Cutting a seven-site cluster with 12 bonds into fragments: lower bounds in the extended Hubbard model

The seven sites have one orbital each, and the 12 bonds are 1–2–…–7, 1–4, 1–6, 2–6, 3–5, 3–7 and 4–7. The Hamiltonian is H = −t Σ hᵢⱼ + U Σ nᵢ↑nᵢ↓ + V Σ (nᵢ − 1)(nⱼ − 1), where hᵢⱼ = Σσ (c†ᵢσ cⱼσ + h.c.) hops along a bond. Here t = 1, U = 3 and V = 1 on the bonds, so energies are in units of t.

We bound E₀, the lowest energy of this finite lattice model with five electrons, using interacting pieces of at most six sites.

Bounds are rounded outwards (lower ones down, upper ones up, after a tiny safety margin that can shift even round values). Gaps and percentages come from the printed numbers.

From above, the best determinant found gives −7.255 and a Lanczos vector of spin 1/2 over 735 determinants gives E₀ ≤ −7.601, with a hopping energy of −8.82. For a lower bound, put xᵢ = nᵢ − 1 and qᵢ = xᵢ²/2. Since Σxᵢ = −2, the on-site terms equal 3Σqᵢ − 3, and any multiple μ(Σxᵢ + 2) can be subtracted. If H is cut into pieces, E₀ is at least the sum of their lowest eigenvalues, each taken over all electron numbers N and spins S (Anderson's bound).

Start with the bonds. Each term is shared equally among those of the 12 pieces that contain it. Here μ = −5.4, which leaves a constant of 7.8. Like pieces share a row.

piece | how many | N, S | energy ≥
−h₁₂ + q₁ + q₂ + 1.8(x₁ + x₂) + x₁x₂ | 1 | 1, 1/2 | −2.301
−h₁₄ + q₁ + 0.75q₄ + 1.8x₁ + 1.35x₄ + x₁x₄ | 10 | 1, 1/2 | −2.151
−h₃₄ + 0.75(q₃ + q₄) + 1.35(x₃ + x₄) + x₃x₄ | 1 | 2, 0 | −2.129

So E₀ ≥ 7.8 − 2.301 − 10×2.151 − 2.129 = −18.140. The pieces' ground states disagree: ⟨q₃⟩ is 0.210 in {2, 3} but 0.266 in {3, 4} (the symmetry-averaged trial state has 0.252). Moving a little of a term to the piece where it contributes the higher energy raises the sum.

The next table tunes the shares, then adds a free-electron piece that spans the whole graph (its minimum is −Σ|one-electron levels|), and then lets overlapping pieces trade terms Sᵢ·Sⱼ, xᵢxⱼ and longer hops that cancel in the sum. Each entry has its own tuned μ.

pieces | how many | sites in each | equal | tuned | free piece | trades | gap/hopping energy | seconds
bonds | 12 | 2 | −17.975 | −17.850 | −10.114 | −10.114 | 28% | 0.3
stars (a site and its neighbours) | 7 | 4–5 | −12.632 | −10.395 | −8.346 | −8.189 | 6.7% | 2.1
connected triples | 24 | 3 | −17.251 | −15.020 | −8.888 | −8.841 | 14% | 2.0
triangles and squares | 10 | 3–4 | −12.724 | −11.758 | −8.857 | −8.640 | 12% | 1.0
connected sets of four | 32 | 4 | −13.518 | −10.884 | −8.477 | −8.253 | 7.4% | 5.1
fused triangles and squares (joined in pairs where they share a bond) | 4 | 6 | −9.009 | −8.188 | −8.038 | −7.786 | 2.1% | 6.5

For the fused triangles and squares, the three steps remove 58%, 11% and 18% of the equal shares' gap.

Here is a whole certificate on the fused triangles and squares, with the shares from the column “free piece” rounded. Here μ = −1.78, which leaves a constant of 0.56. Copies are images under the symmetries of H. A piece's slack is its mean in the symmetry-averaged trial state less its bound.

piece | copies | N, S | energy ≥ | slack
−0.29h₁₂ − 0.15(h₁₄ + h₂₃) − 0.25(h₁₆ + h₂₆) − 0.06h₃₄ − 0.08(h₃₅ + h₄₅) − 0.17h₅₆ + 1.42(q₁ + q₂) + 0.24(q₃ + q₄) + 0.48q₅ + 1.15q₆ + 0.6(x₁ + x₂) + 0.23(x₃ + x₄) + 0.34x₅ + 0.46x₆ + 0.5x₁x₂ + 0.33(x₁x₄ + x₂x₃) + 0.56(x₁x₆ + x₂x₆) + 0.01x₃x₄ + 0.07(x₃x₅ + x₄x₅) + 0.44x₅x₆ | 2 | 4, 0 | −1.030 | 0.103
−0.09h₁₄ − 0.1h₁₆ − 0.24h₃₄ − 0.26(h₃₅ + h₃₇) − 0.25(h₄₅ + h₄₇) − 0.15(h₅₆ + h₆₇) + 0.16q₁ + 1.11q₃ + 1.41q₄ + 1.26(q₅ + q₇) + 0.35q₆ + 0.16x₁ + 0.58x₃ + 0.71x₄ + 0.72(x₅ + x₇) + 0.28x₆ + 0.34x₁x₄ − 0.12x₁x₆ + 0.49x₃x₄ + 0.46(x₃x₅ + x₃x₇) + 0.47(x₄x₅ + x₄x₇) + 0.28(x₅x₆ + x₆x₇) | 2 | 5, 1/2 | −1.212 | 0.057
−0.42h₁₂ − 0.61(h₁₄ + h₂₃) − 0.4(h₁₆ + h₂₆ + h₃₄) − 0.41(h₃₅ + h₃₇ + h₄₅ + h₄₇) − 0.53(h₅₆ + h₆₇) + 0.42(x₁ + x₂) + 0.03(x₃ + x₄) + 0.3x₆ | 1 | free | −4.154 | 0.157

So E₀ ≥ 0.56 − 2×1.030 − 2×1.212 − 4.154 = −8.078. The slacks of all copies add up to 0.477, which is this certificate's gap, and 43% of that lies in the piece on {1, 2, 3, 4, 5, 6} and its image. The best entry in the table of all the cuts gives −7.786 ≤ E₀ ≤ −7.601.